A two-electron InP quantum dot in a magnetic field

Two electrons move in a continuous plane with ħω₀ = 0.5 meV of parabolic confinement and a perpendicular field of 0.08 T. InP is modelled by one band with m* = 0.08, dielectric constant 12.5 and |g*| = 1.3, taking 1 hartree = 27211.4 meV and μ_B = 0.057884 meV/T as exact. Is the ground state a singlet or a triplet?

Bounds on ε, on energies and on the fields at which levels change order are rounded outwards (lower ones down, upper ones up). Percentages come from the printed bounds.

In meV, ½ħω_c = 0.057884 × 0.08/0.08 = 0.057884, ħω = √(0.5² + 0.057884²) = 0.50334, and the effective hartree is 27211.4 × 0.08/12.5² = 13.932. So the relative motion is p² + r²/4 + λ/r with λ = √(13.932/0.50334) = 5.2611. If λ/r raises its lowest level of angular momentum m by ε, the energy is 0.50334(2 + m + ε) − 0.057884m, less 1.3 × 0.057884 × 0.08 = 0.006020 for the triplets of odd m. Only m ≥ 0 can win.

In the free state, Bazley gives ε ≥ min(λ/⟨r⟩, 2), and first order ε ≤ λ⟨r⟩/(2m + 1). The tangent 1/r ≥ 3/2a − r²/2a³ leaves an oscillator.
m | ⟨r⟩ | Bazley | a | tangent | first order
0 | √(π/2) | 2.000 | 2.3 | 3.4312 + 1(√0.1352 − 1), so 2.798 | 6.594
1 | (3/2)√(π/2) | 2.000 | 2.6 | 3.0353 + 2(√0.4013 − 1), so 2.302 | 3.297
2 | (15/8)√(π/2) | 2.000 | 2.9 | 2.7213 + 3(√0.5686 − 1), so 1.983 | 2.473

Now let f be that state times n powers of r. Rayleigh–Ritz gives upper bounds, and the inner projection λ/r ≥ λ|g⟩⟨g|r|g⟩⁻¹⟨g|, on the functions g = (free Hamiltonian − energy)f, gives lower ones.
m | at λ = 0 | simple bounds | n = 8
0 | 1.007 | [2.415, 4.326] | [2.74468, 2.74469]
1 | 1.446 | [2.604, 3.106] | [2.79437, 2.79438]
2 | 1.898 | [2.904, 3.143] | [3.01530, 3.01531]
The tangent at a = 3.1 puts m = 3 above 3.224 even with the Zeeman term, and rises by about 0.35 for each further m. So the ground state is the m = 0 singlet, with the m = 1 triplet 0.04968 to 0.04970 meV higher. Of the listed m, the simple bounds would leave m = 0, 1 and 2 open.

The first five m have these energies at other fields, where a higher m may lie lower.
B (T) | ħω | λ | m = 0 | m = 1 | m = 2 | m = 3 | m = 4
0 | √(0.25 + 0²) = 0.5000 | 5.279 | [2.730, 2.731] | [2.843, 2.844] | [3.113, 3.114] | [3.465, 3.466] | [3.862, 3.863]
0.02 | √(0.25 + 0.01447²) = 0.5002 | 5.278 | [2.731, 2.732] | [2.828, 2.829] | [3.085, 3.086] | [3.422, 3.423] | [3.806, 3.807]
0.04 | √(0.25 + 0.02894²) = 0.5008 | 5.274 | [2.734, 2.735] | [2.814, 2.815] | [3.060, 3.061] | [3.381, 3.382] | [3.752, 3.753]
0.12 | √(0.25 + 0.086826²) = 0.50748 | 5.240 | [2.762, 2.763] | [2.781, 2.782] | [2.979, 2.980] | [3.241, 3.242] | [3.566, 3.567]
0.16 | √(0.25 + 0.1158²) = 0.5132 | 5.210 | [2.786, 2.787] | [2.775, 2.776] | [2.951, 2.952] | [3.186, 3.187] | [3.490, 3.491]
0.24 | √(0.25 + 0.1737²) = 0.5293 | 5.130 | [2.854, 2.855] | [2.784, 2.785] | [2.918, 2.919] | [3.103, 3.104] | [3.369, 3.370]

These selected pairs of levels provably change order:
m | n | between (T) | width/upper end | time
0 and 1 | 2 | not resolved | – | –
0 and 1 | 3 | 0.136 and 0.149 | 8.7% | 0.30 s
0 and 1 | 4 | 0.14505 and 0.14511 | 0.041% | 0.21 s
0 and 1 | 6 | 0.14507 and 0.14508 | 0.0069% | 0.18 s
1 and 3 | 8 | 0.59729 and 0.59730 | 0.0017% | 0.23 s
1 and 2 | 8 | 0.57505 and 0.57506 | 0.0017% | 0.24 s